A ±J spin glass on the kagome lattice, repeating every 12 sites

The infinite kagome lattice consists of the integer points (x, y) with x and y not both even, with metric R² = x² + xy + y². Spins σ = ±1 have H = −Σ J σσ′, with bonds on the pairs at R² = 1. The couplings have periods (4,0) and (0,4). A cell's sites are a (1,0), b (3,0), c (0,1), d (1,1), e (2,1), f (3,1), g (1,2), h (3,2), i (0,3), j (1,3), k (2,3), l (3,3). Two letters name a bond, which may cross into the next cell. Unless listed, J = 1.

Sample 1: J = −1 on ac, aj, be, bf, cd, ch, de, ef, gi, gj, il.
Sample 2: J = −1 on ac, be, ch, eg, kl.
Sample 3: J = −1 on ch, eg, ij, il, jk.
Sample 4: J = −1 on ac, bi, bl, cd, ch, de, ef, fh, gj, hk.

Bound each sample's ground-state energy per cell, E₀, over all configurations of the infinite lattice.

Per cell, E = −S + 2W, where S is the sum of the strengths |J|, and W is that sum over the broken (positive) terms. A loop with a negative product of J is frustrated: it must break a bond. If such loops are weighted so that those through each term add to at most its strength, their total weight is at most W. Those tried here repeat no letter, and loops must close in the infinite lattice.

Sample 1 has S = 24. Its shortest candidates have 3 terms (ajk, bef, bil, cfh, deg), and the best weights give W ≥ 5.
The certificate puts weight 1 on ajk, bef, bil, cfh, deg. So E₀ ≥ −24 + 2·5 = −14.
Setting σ = −1 only on c, e, f, g breaks aj, dg, ef, fh, il, so W = 5 and E₀ = −14. A ground state can break terms with spare strength only at zero density, and here these are ac, ad, cd, gi, gj, hk, hl, ij, kl.

Sample 2 has S = 24. Its shortest candidates have 3 terms (acd, bef, cfh, deg, hkl), and the best weights give W ≥ 5.
The certificate puts weight 1 on acd, bef, cfh, deg, hkl. So E₀ ≥ −24 + 2·5 = −14.
Setting σ = +1 on the whole cell breaks ac, be, ch, eg, kl, so W = 5 and E₀ = −14. Strength is spare on aj, ak, bi, bl, gi, gj, ij, il, jk.

Sample 3 has S = 24. Its shortest candidates have 3 terms (ajk, bil, cfh, deg, gij), and the best weights give W ≥ 5.
The certificate puts weight 1 on ajk, bil, cfh, deg, gij. So E₀ ≥ −24 + 2·5 = −14.
Setting σ = +1 on the whole cell breaks ch, eg, ij, il, jk, so W = 5 and E₀ = −14. Strength is spare on ac, ad, be, bf, cd, ef, hk, hl, kl.

Sample 4 has S = 24. Its shortest candidates have 3 terms (bef, deg, gij, hkl), and the best weights give W ≥ 4.
The certificate puts weight 1 on bef, deg, gij, hkl. So E₀ ≥ −24 + 2·4 = −16.
Setting σ = −1 only on b, c, e, f, g breaks dg, ef, gi, hk, so W = 4 and E₀ = −16. Strength is spare on ac, ad, aj, ak, bi, bl, cd, cf, ch, fh, il, jk.

All this took 0.09 s.